Bounds on the charge gap of a C₁₂H₁₂ non-Kekulé diradical with one hexagon in the Hubbard model

The molecule is C₁₂H₁₂, with the SMILES [CH2]c1cc(C=C)cc([CH2])c1C=C. Its 12 carbons, numbered in that order, have one π orbital each, and the 12 bonds are 1–2–3–4–5–6, 7–8–9, 10–11–12, 2–10, 4–7 and 8–10. The Hamiltonian is H = −t Σ hᵢⱼ + U Σ nᵢ↑nᵢ↓, where hᵢⱼ = Σσ (c†ᵢσ cⱼσ + h.c.) hops along a bond. Here t = 1 and U = 3, so energies are in units of t.

E(N) is the lowest energy of this finite lattice model with N π electrons and any spin. We bound Δ = E(13) + E(11) − 2E(12), the model's ionization energy less its electron affinity.

Bounds are rounded outwards (lower ones down, upper ones up). Differences and percentages come from the printed numbers.

The Hückel levels are ±2.338, ±1.707, ±1.414, ±1.096, ±0.647 and 0 (twice), so 12 free electrons leave an open shell, with two in the two orbitals at 0. The graph is bipartite, so particle–hole symmetry gives E(13) = E(11) + 3.

energy | N = 11 | N = 12 | N = 13 | second difference
free electrons | −14.404 | −14.404 | −14.404 | 0.000
least interaction energy | 0 | 0 | 3 | 3
best determinant found (upper bounds) | −7.718 | −6.958 | −4.718 | 1.480
Lanczos vector (upper bounds) | −8.939 | −8.003 | −5.939 | 1.128

The Lanczos vectors have spins 1/2, 1 and 1/2. To prove Δ > 0, lower bounds on E(11) and E(13) must add up to more than 2×(−8.003) = −16.006. For each N we minimize ⟨H⟩ over moments for which ⟨A†B⟩ is a positive semidefinite matrix and ⟨A†(Σnᵢ − N)⟩ = 0, averaging over the symmetry (1↔9, 2↔8, 3↔7), and verify the dual solution in interval arithmetic. For N = 11 and 13 every multiplet has a member with total Sᶻ = ½, so that is fixed too. Rung 0 draws A and B from 1, cᵢσ, nᵢ, nᵢ↑nᵢ↓, cᵢ↑cᵢ↓ and the spins Sᵢ, and each later rung adds a family, all together with adjoints, spin-rotated images and i ↔ j.

rung | added | most moments | seconds | E(11) ≥ | E(12) ≥ | E(13) ≥ | Δ ≥ | Δ ≤
0 | – | 564 | 0.9 | −14.404 | −14.404 | −11.404 | −9.802 | 13.930
1 | nᵢ↓cᵢ↑ on the 12 atoms | 810 | 1.1 | −10.007 | −8.978 | −7.007 | −1.008 | 3.078
2 | Sᶻᵢcⱼ↑ + S⁻ᵢcⱼ↓ on the 12 bonds | 1660 | 6.1 | −9.478 | −8.420 | −6.478 | 0.050 | 1.962
3 | Sᶻᵢcₖ↑ + S⁻ᵢcₖ↓ on the 16 pairs i, k two bonds apart | 3542 | 38 | −9.315 | −8.253 | −6.315 | 0.376 | 1.628

Rung 2 is the first to prove Δ > 0. By the last, 12 electrons are favoured over both 11 and 13 for every chemical potential between −8.003 + 9.315 = 1.312 and −6.315 + 8.003 = 1.688. The last brackets on the three energies are 0.376, 0.250 and 0.376 wide, which makes that on Δ 1.252 wide, or 111% of the trial states' |Δ|.

Rung 2 gives these bounds when it is told less about the sector.

rung 2 with | E(11) ≥ | E(12) ≥ | E(13) ≥ | Δ ≥ | Δ ≤
no condition on Sᶻ | −9.531 | −8.420 | −6.531 | −0.056 | 1.962
only ⟨Σnᵢ⟩ = N | −9.531 | −8.420 | −6.531 | −0.056 | 1.962

These are some of the last rung's uncertified moments, with the symmetry-averaged trial states' in brackets.

moment | N = 11 | N = 12 | N = 13
⟨n₁⟩ | 0.910 (0.888) | 1.000 (1.000) | 1.090 (1.112)
⟨n₂⟩ | 0.909 (0.918) | 1.000 (1.000) | 1.091 (1.082)
⟨n₃⟩ | 0.899 (0.829) | 1.000 (1.000) | 1.101 (1.171)
⟨n₄⟩ | 0.911 (0.904) | 1.000 (1.000) | 1.089 (1.096)
⟨n₅⟩ | 0.965 (0.979) | 1.000 (1.000) | 1.035 (1.021)
⟨n₆⟩ | 0.957 (0.969) | 1.000 (1.000) | 1.043 (1.031)
⟨n₁₀⟩ | 0.880 (0.941) | 1.000 (1.000) | 1.120 (1.059)
Σ⟨nᵢ↑nᵢ↓⟩ | 1.091 (1.224) | 1.440 (1.496) | 2.091 (2.224)

For other values of U rung 2 gives:

U | E(11) | E(12) | E(13) | Δ ≥ | trial Δ | Δ ≤
1 | [−12.290, −12.142] | [−11.952, −11.823] | [−11.290, −11.142] | 0.066 | 0.362 | 0.620
2 | [−10.689, −10.340] | [−9.972, −9.698] | [−8.689, −8.340] | 0.018 | 0.716 | 1.264
4 | [−8.557, −7.866] | [−7.207, −6.686] | [−4.557, −3.866] | 0.258 | 1.640 | 2.682
8 | [−6.456, −5.514] | [−4.381, −3.822] | [1.544, 2.486] | 2.732 | 4.616 | 5.734
16 | [−4.940, −3.978] | [−2.348, −1.990] | [11.060, 12.022] | 10.100 | 12.024 | 12.740